Searching for the best lower bound from a fixed number of operators: one C–O π bond and one N–O σ bond of the cation C=[C+]ON with its C2–O–N–H7 dihedral at 90°

The cation C₂H₄NO⁺ (SMILES C=[C+]ON, with its heavy atoms numbered from the left), turned about its O–N bond so that the dihedral C2–O–N–H7 is 90° (from 27°). Bond lengths in Å: C2–O 1.22; O–N 1.37. We keep 4 electrons in 4 localized RHF/6-31G orbitals, and freeze the other 26. Filled in the mean field: 1 = σ(O–N), 2 = π(C2–O). Empty: 3 = π*(C2–O), 4 = σ*(O–N).

Let a_p and b_p remove an up and a down electron from orbital p, and E_pq = a_p†a_q + b_p†b_q. Then H = Σ h_pq E_pq + ½ Σ (pq|rs) (E_pq E_rs − δ_qr E_ps) is defined by these rounded integrals, with h_pq = h_qp and (pq|rs) = (qp|rs) = (rs|pq). Any others are set to zero. That can drop small repulsion integrals, apart from their mean field, which we add to h. With that and the rounding, this H is only a model of the active space. Energies are in millihartree.
h11 = −3270, h22 = −2717, h33 = −1650, h44 = −1983, h12 = 20, h13 = 17, h14 = −380, h23 = 397, h24 = 12, h34 = −3
(11|11) = 813, (11|22) = 595, (11|33) = 389, (11|44) = 707, (22|22) = 677, (22|33) = 478, (22|44) = 497, (33|33) = 568, (33|44) = 335, (44|44) = 734
(12|12) = 47, (13|13) = 14, (14|14) = 189, (23|23) = 116, (24|24) = 20, (34|34) = 8
(11|12) = −5, (11|13) = −9, (11|14) = 95, (11|23) = −143, (11|24) = −3, (11|34) = −2, (22|12) = −5, (22|13) = −2, (22|14) = 156, (22|23) = −134, (22|24) = −6, (33|12) = 2, (33|13) = 2, (33|14) = 82, (33|23) = 39, (44|12) = −6, (44|13) = −7, (44|14) = −21, (44|23) = −114
(12|13) = −24, (12|23) = 4, (12|24) = 27, (12|34) = −17, (13|14) = −2, (13|23) = 3, (13|24) = −15, (13|34) = 10, (14|23) = −57, (14|24) = −3, (14|34) = −2, (23|24) = 2, (24|34) = −11

E₀ is the lowest energy of this finite-basis H for 4 electrons with total spin 0. ⟨H⟩ is linear in the moments γ_pq = ⟨E_pq⟩ and Γ(pq|rs) = ⟨E_pq E_rs⟩ − δ_qr γ_ps, the spin-free one- and two-electron reduced density matrices (RDMs). As H is real, we can take the state to be real, with γ_pq = γ_qp and Γ(pq|rs) = Γ(rs|pq) = Γ(qp|sr). Minimizing ⟨H⟩ over all values of the moments that meet a chosen set of necessary conditions is a semidefinite program, and gives a lower bound (the variational 2-RDM method, or bootstrap).

Our operators are the excitations E_pq, the triplet excitations M_pq = √6 b_p†a_q, the singlet pairs S_pq = b_q a_p + b_p a_q, the triplet pairs T_pq = √6 a_q a_p, the hole pairs S† and T†, and c_p = √2 a_p and c†. The square roots only clear fractions. Averaging a state over all directions of its spin leaves γ and Γ unchanged, so we always do so, for trial states too. Then γ and Γ determine the averages of our operators' products. Normal ordering gives
⟨E_pq†E_rs⟩ = δ_pr γ_qs + Γ(qp|rs)
⟨M_pq†M_rs⟩ = 3δ_pr γ_qs − Γ(qp|rs) − 2Γ(qs|rp)
⟨S_pq†S_rs⟩ = Γ(pr|qs) + Γ(ps|qr)
⟨T_pq†T_rs⟩ = Γ(pr|qs) − Γ(ps|qr)
For holes, add 2δ_pq w_rs + 2δ_rs w_pq − δ_ps w_rq − δ_rq w_ps to each Γ(pq|rs), where w = δ − γ.

The N-representability conditions that we impose are:
- Sum rules, two for the number of electrons and one for the total spin: Σ γ_pp = 4, Σ_r Γ(pq|rr) = 3γ_pq and Σ_r Γ(pr|rq) = 0.
- Box bounds: 0 ≤ γ_pp ≤ 2, 0 ≤ Γ(pp|qq) ≤ 4, and any other γ is within ±1 and Γ within ±2.
- ⟨A†A⟩ ≥ 0 for each single operator A above.
- The square O†O has ⟨O†O⟩ ≥ 0 for every real combination O of the operators in a chosen basis, so that their moment matrix ⟨A†B⟩ is positive semidefinite. It has a block for each type of operator, and the constant 1 counts as type E. Complete blocks give the P (S, T), Q (S†, T†) and G (E, M) conditions.

This H is small enough to diagonalize, so we do that first. To make a trial state, we take the main kets of the exact lowest state, and optimize and round their amplitudes. This trial state, which we don't normalize, gives an upper bound. In its kets, pq creates the singlet pair a_p†b_q† + a_q†b_p†, and pp creates a_p†b_p†.
ψ = 500|11 22⟩ − 48|11 33⟩ − 43|22 44⟩ + 14|11 23⟩ + 8|14 23⟩ − 7|12 34⟩ − 5|11 44⟩ + 4|33 44⟩ − 3|14 22⟩ − 3|14 33⟩
Its energy is U ≈ −8230.729, and its correlation energy, counted from its first ket, is 33. The orbitals hold 1.98, 1.98, 0.02 and 0.02 electrons. By the gap we mean U minus the lower bound, and by a gain or loss a rise or fall of the lower bound. We also solve with complete blocks beforehand, and use that bound and E₀ to judge our progress and decide when to stop.

We start with the operators that come nearest to annihilating ψ, those whose ⟨A†A⟩ in ψ is under 0.2 times its average over all states with this number and spin:
Block E: all but the constant, E11, E22, E31, E32, E41 and E42
Block M: all but M31, M32, M41 and M42
Block S: all but S11, S12 and S22
Block S†: all but S33†, S34† and S44†
Block T: all but T12
Block T†: all but T34†
Block c: c3, c4
Block c†: c1†, c2†
The bound is then −9206.

We may add 7 operators, and want the smallest gap. We first choose them greedily. At each step we look for single operators or small groups that would rule out the current minimizer, and shortlist them, mainly by cheap estimates that use ψ. We try each candidate by solving again, and keep the one that raises the bound most per operator. Those that we show or work through are picked afterwards: the winner, and a sample that favours large gains and violations. Choices are made before rounding, and ties or very near ties are broken arbitrarily. Gains, losses and computed bounds follow from the rounded gaps, so a very small gain or loss shows as zero. Moments, matrix entries, weights and other diagnostics are each rounded from unrounded values, so they can disagree in the last digits, or show as zero when small. Numbers are computed in floating point unless they are called proved. Proved bounds are rounded outwards, and the windows between them come from the printed numbers, as do percentages. By the minimizer we mean the optimal moments, taken near their analytic centre if they aren't unique.

The dual solution is a certificate: it writes ⟨H⟩ as the bound plus nonnegative terms, such as weighted squares. A term's slack is its value in ψ, so the slacks add up to the gap and show where the bound, or ψ, falls short. In a tight certificate, an operator's square can therefore have a large weight only if the operator nearly annihilates ψ. A certificate's split into squares isn't unique, so squares that we quote in different places can come from different splits.

Step 1. The gap is 975. We try 25 candidates, and show 11.
Slack in each block or other part of the certificate, leaving out any that rounds to zero: box bounds 947, single operators 11, E 4, M 4, S 4, S† 3, T 1, T† 1.
(a) The minimizer has Γ(13|23) = −2 (0.00 in ψ; coefficient 6 in ⟨H⟩, counting every term with this moment) and Γ(13|24) = 2 (0.00 in ψ; coefficient −30 in ⟨H⟩). For A = M13, B = M14 and C = M32,
⟨A†A⟩ = 3γ33 − 2Γ(11|33) − Γ(13|31) = 0
⟨A†B⟩ = 3γ34 − 2Γ(11|34) − Γ(13|41) = 0, ⟨B†B⟩ = 3γ44 − 2Γ(11|44) − Γ(14|41) = 0
⟨A†C⟩ = −3Γ(13|23) = 6, ⟨B†C⟩ = −2Γ(13|24) − Γ(14|23) = −6, ⟨C†C⟩ = 3γ22 − 2Γ(22|33) − Γ(23|32) = 6
So O = A − B − C has ⟨O†O⟩ = −18, against 5.8 in ψ.
Adding M32 would constrain Γ(14|23), Γ(23|23), Γ(13|24), Γ(13|23) and 3 more, whose box-bound terms have slack 218 + 210 + 60 + 12 + 10 = 510. It gains 331.
(b) The minimizer has γ23 = −1 (0.05 in ψ; coefficient 794 in ⟨H⟩). For A = T24† and B = T34†,
⟨A†A⟩ = 6 − 3γ22 − 3γ44 + Γ(22|44) − Γ(24|42) = 0
⟨A†B⟩ = −3γ23 + Γ(23|44) − Γ(24|43) = 3, ⟨B†B⟩ = 6 − 3γ33 − 3γ44 + Γ(33|44) − Γ(34|43) = 6
So O = A − 0.4B has ⟨O†O⟩ = −1.4, against 1.1 in ψ.
Adding T34† would constrain Γ(14|23), Γ(13|24) and γ23, whose box-bound terms have slack 218 + 60 + 1 = 279. It gains 2.
(c) The minimizer has Γ(13|14) = 2 (0.00 in ψ; coefficient −4 in ⟨H⟩), Γ(14|14) = −2 (−0.17 in ψ; coefficient 189 in ⟨H⟩), γ11 = 2, γ33 = 0, γ34 = 0, γ44 = 0, Γ(13|31) = 0, Γ(13|41) = 0 and Γ(14|41) = 0. For O = E13 − E14 − E41,
⟨O†O⟩ = [γ33 + Γ(13|31)] + [γ44 + Γ(14|41)] + [γ11 + Γ(14|41)] − 2[γ34 + Γ(13|41)] − 2Γ(13|14) + 2Γ(14|14) = 0.00 + 0.00 + 2.00 + 0.00 − 4.00 − 4.00 = −6.00, against 1.7 in ψ.
Adding E41 would constrain Γ(14|14), Γ(14|23), Γ(14|24) and Γ(13|14), whose box-bound terms have slack 346 + 218 + 12 + 8 = 584. It gains 577.
Gains from other candidates: E32 → 448; E32, E41 and E42 → 911; M42 → 283; S11 → 392; S12 → 145; S44† → 411; T12 → 2; c2 → 2.
We keep E41, which moves an electron from σ(O–N) to σ*(O–N).

Step 2. The gap is 398. We try 20 candidates.
Slack by part: box bounds 360, E 25, M 5, S 5, S† 3.
Terms with most slack, taking at most one from each block: 116(2 + Γ(23|23)) has 210; 30(2 − Γ(13|24)) has 60.
As a check, we then solve for each operator not yet in block E, with these gains: the constant → 2; E11 → 2; E22 → 2; E31 → 99; E32 → 241; E42 → 107.
And for each not yet in block M: M31 → 108; M32 → 289; M41 → 67; M42 → 116.
And for each not yet in block S: S11 → 38; S12 → 80; S22 → 255.
And for each not yet in block S†: S33† → 247; S34† → 77; S44† → 49.
And for each not yet in block T: T12 → 42.
And for each not yet in block T†: T34† → 42.
And for each not yet in block c: c1 → 0; c2 → 2.
And for each not yet in block c†: c3† → 2; c4† → 0.
The best of these is also the best of our candidates. We keep M32, which moves an electron from π(C2–O) to π*(C2–O) and flips its spin. To see why M23 and M32 go together, note that M23|11 33⟩ = −M32|11 22⟩. These kets have amplitudes −48 and 500 in ψ, so they cancel in M23 − 0.096 M32. Its square averages to 0.0017 in ψ, against 0.056 for M23 alone. The new certificate has M32 in the square of M23 − 0.39 M14 − 0.22 M32 + 0.07 M11 + …, with weight 88, and its cross terms with M32 supply all of the coefficient 116 of Γ(23|23) in ⟨H⟩.

In tables, O combines the new operators, and perhaps some already in the basis, so that its square has a negative average at the minimizer.

Step 3. The gap is 109.2. We try 17 candidates, and show 7.
Terms with most slack: 20(2 + Γ(24|24)) has 40; 14(2 + Γ(13|13)) has 28.
The off-diagonal moments that lower the minimizer's energy most, relative to ψ, are Γ(24|24) = −2 (−0.02 in ψ; coefficient 20 in ⟨H⟩), Γ(14|23) = 0.37 (0.09 in ψ; coefficient −114 in ⟨H⟩) and Γ(13|13) = −2 (0.00 in ψ; coefficient 14 in ⟨H⟩).
The minimizer has Γ(13|24) = 0.19 (0.00 in ψ; coefficient −30 in ⟨H⟩) and Γ(14|23) = 0.37 (0.09 in ψ; coefficient −114 in ⟨H⟩). For A = M14, B = M23, C = M32 and D = M41,
⟨A†A⟩ = 3γ44 − 2Γ(11|44) − Γ(14|41) = 0.12
⟨A†B⟩ = −2Γ(12|34) − Γ(14|32) = −0.12, ⟨B†B⟩ = 3γ33 − 2Γ(22|33) − Γ(23|32) = 0.17
⟨A†C⟩ = −2Γ(13|24) − Γ(14|23) = −0.76, ⟨B†C⟩ = −3Γ(23|23) = 0.98, ⟨C†C⟩ = 3γ22 − 2Γ(22|33) − Γ(23|32) = 5.78
⟨A†D⟩ = −3Γ(14|14) = 0.91, ⟨B†D⟩ = −2Γ(13|24) − Γ(14|23) = −0.76, ⟨C†D⟩ = −2Γ(12|34) − Γ(14|32) = −0.12, ⟨D†D⟩ = 3γ11 − 2Γ(11|44) − Γ(14|41) = 5.86
So O = A − 0.9B + 0.3C − 0.3D has ⟨O†O⟩ = −0.40, against 0.48 in ψ.
Adding M41 gains 10.7.
Other candidates:
add | O | ⟨O†O⟩ | in ψ | gain
E42 | E24 + 0.6 E42 | −1.7 | 0.68 | 40.1
M31 | M13 − 0.6 M31 | −5.2 | 2.1 | 34.3
M42 | M24 − 0.6 M42 | −5.1 | 2.1 | 48.1
S22 | S44 + 0.6 S22 | −3.4 | 1.4 | 43.0
S33† | S11† + 0.6 S33† | −3.4 | 1.4 | 30.5
S44† | S22† + 0.6 S44† | −3.4 | 1.4 | 47.6
We keep M42, which moves an electron from π(C2–O) to σ*(O–N) and flips its spin. The new certificate has M42 in the square of M13 − 0.26 M24 − 0.17 M43 + 0.1 M42 + …, with weight 121, and its cross terms with M42 supply all of the coefficient 20 of Γ(24|24) in ⟨H⟩.

Steps 4 to 7, showing only what we keep:
step | gap | add | O | ⟨O†O⟩ | in ψ | gain
4 | 61.1 | S11 | S33 + 0.6 S11 | −3.3 | 1.5 | 38.4
5 | 22.73 | E32 | E14 − 0.9 E23 − 0.3 E32 + 0.2 E41 | −0.15 | 0.073 | 12.47
6 | 10.26 | S44† | S11† + 0.1 S44† | −0.030 | 0.0008 | 2.64
7 | 7.62 | M41 | M23 − 0.9 M14 − 0.2 M32 + 0.14 M41 | −0.080 | 0.065 | 1.86

With 7 operators added, the bound is −8236.49 and the gap is 5.76.

Later choices can make earlier ones redundant, so we next try swaps. We take out each of the added operators in turn, try up to 20 likely others in its place, and list the best of them. For up to seven rounds we make the best swap, unless it gains very little. After the first round, a table may show only the best swap and a random sample of the others.

Swap 1. The gap is 5.76.
Terms with most slack: the square of S23 + 0.59 S33 + 0.25 S44 + 0.1 S14 + … with weight 107 has 1.2; the square of E14 − 0.34 E23 − 0.12 E33 + 0.11 E41 + … with weight 355 has 1.1.
take out | gap without it | put in | gap then
E32 | 21.79 | E22 | 19.96
E41 | 17.27 | E11 | 16.16
M32 | 19.95 | S22 | 7.14
M41 | 7.62 | E22 | 6.40
M42 | 6.23 | S22 | 4.70
S11 | 35.9 | M31 | 7.55
S44† | 7.84 | S22 | 5.73
Without M42, the minimizer has Γ(24|24) = −0.142 (−0.02 in ψ; coefficient 20 in ⟨H⟩), Γ(13|13) = −0.10 (0.00 in ψ; coefficient 14 in ⟨H⟩), Γ(23|23) = −0.226 (−0.19 in ψ; coefficient 116 in ⟨H⟩), Γ(11|11) = 1.97, Γ(12|12) = 0.01, Γ(14|14) = −0.17, Γ(22|22) = 1.96, Γ(33|33) = 0.023, Γ(34|34) = 0.006 and Γ(44|44) = 0.015. For O = S33 + S44 + 0.2 S22 + 0.1 S11,
⟨O†O⟩ = 2Γ(33|33) + 2Γ(44|44) + 0.08Γ(22|22) + 0.02Γ(11|11) + 4Γ(34|34) + 0.8Γ(23|23) + 0.4Γ(13|13) + 0.8Γ(24|24) + 0.4Γ(14|14) + 0.08Γ(12|12) = 0.272 (diagonal) − 0.378 (cross terms) = −0.106, against 0.036 in ψ.
We swap M42 for S22.

Swap 2. The gap is 4.70.
take out | gap without it | put in | gap then
E32 | 26.27 | M42 | 20.27
E41 | 17.76 | S12 | 16.54
M32 | 8.03 | S12 | 5.30
M41 | 7.26 | S12 | 4.94
S44† | 5.93 | E11 | 4.38
Without S44†, the minimizer has Γ(11|23) = 0.16 (0.10 in ψ; coefficient −286 in ⟨H⟩) and Γ(14|23) = 0.13 (0.09 in ψ; coefficient −114 in ⟨H⟩). For A = E23, B = E32, C = E41 and D = E11,
⟨A†A⟩ = γ33 + Γ(23|32) = 0.0320
⟨A†B⟩ = Γ(23|23) = −0.216, ⟨B†B⟩ = γ22 + Γ(23|32) = 1.98
⟨A†C⟩ = Γ(14|23) = 0.130, ⟨B†C⟩ = Γ(14|32) = −0.03, ⟨C†C⟩ = γ11 + Γ(14|41) = 1.98
⟨A†D⟩ = Γ(11|23) = 0.155, ⟨B†D⟩ = Γ(11|23) = 0.16, ⟨C†D⟩ = Γ(11|14) = −0.08, ⟨D†D⟩ = γ11 + Γ(11|11) = 3.94
So O = A + 0.1B − 0.07C − 0.05D has ⟨O†O⟩ = −0.0073, against 0.0039 in ψ.
We swap S44† for E11.

Swap 3. The gap is 4.38.
Slack by part: E 1.17, M 1.80, S 0.36, S† 0.69, T 0.18, T† 0.18.
take out | gap without it | put in | gap then
E11 | 5.93 | 1 | 4.39
E32 | 24.09 | M42 | 18.80
E41 | 18.73 | S12 | 16.39
M32 | 9.69 | S12 | 4.45
M41 | 9.29 | S12 | 4.90
S11 | 33.8 | S33† | 5.07
S22 | 46.1 | S44† | 4.96
These swaps would gain very little, if anything, so we stop.

A greedy search favours the blocks that it has already opened. So for each block that lacks more than 4 operators at the start, we also try filling it first, and using the others only once it stops gaining. In both stages we undo any last steps that gain little per operator. These are the operators picked, with the gap after each:
Block E first: E41 → 398; E32 → 157.0; E42 → 64.0; E31 → 35.3; E22 → 32.7; the constant → 32.1; M41 → 17.57.
We also try a beam search, with a tighter shortlist. It extends each basis by only its most promising candidates, and keeps the best four such bases of each size, counting those with equal gaps as one. It picks these, with the gap after each: E41 → 398; S22 → 142.9; E31 → 46.9; E32 → 23.09; S11 → 10.95; S12 → 6.64; E22 → 4.78.

We can also work downwards, by completing blocks and then repeatedly dropping the new operators that the certificate needs least, until few enough are left:
blocks completed | new operators | gap with them all | left after pruning | gap
all | 23 | 1.072 | 1, E32, E41, M32, S11, S22, S44† | 6.47

The best choice that we kept is E11, E32, E41, M32, M41, S11 and S22, with a gap of 4.38 against the greedy 5.76. It has 5 operators in common with the greedy choice.

Completing every block, which gives all of P, Q and G, would leave a gap of 1.072. Adding the T1 and T2 conditions as well, ⟨O†O + OO†⟩ ≥ 0 for every cubic O, would leave 0.123.

The sum-of-squares certificate for the conditions that we chose, rounded to rational numbers and verified in exact arithmetic, proves E₀ ≥ −8235.11. These are some of its main squares:
weight | operator | slack
507 | E14 − 0.17 E23 + 0.1 E41 − 0.07 E32 + … | 0.25
163 | E23 + 0.11 E32 + 0.07 E33 + 0.05 E13 + … | 0.12
135 | S33 + 0.35 S23 + 0.19 S44 + 0.12 S14 + … | 0.21
88 | M14 − 0.3 M22 − 0.29 M33 − 0.26 M23 + … | 0.29
75 | S44 − 0.3 S14 − 0.25 S23 + 0.1 S11 + … | 0.15
45 | E34 − 0.96 E43 − 0.87 E13 + 0.72 E12 + … | 0.60
Note that E14|22 44⟩ = E41|11 22⟩. These kets have amplitudes −43 and 500 in ψ, so they cancel in E14 + 0.086 E41. Its square averages to 0.0045 in ψ, against 0.019 for E14 alone.
Note that E23|11 33⟩ = E32|11 22⟩. These kets have amplitudes −48 and 500 in ψ, so they cancel in E23 + 0.096 E32. Its square averages to 0.0075 in ψ, against 0.026 for E23 alone.
Since S33 takes an electron from the nearly empty π*(C2–O), it nearly annihilates ψ, and its square averages to only 0.037 there.

With the trial state, we have proved −8235.11 ≤ E₀ ≤ −8230.72, a window of 4.39, or 13% of ψ's correlation energy. Our earlier diagonalization gave E₀ ≈ −8230.84, so the lower bound is off by 4.27 and the upper by 0.12.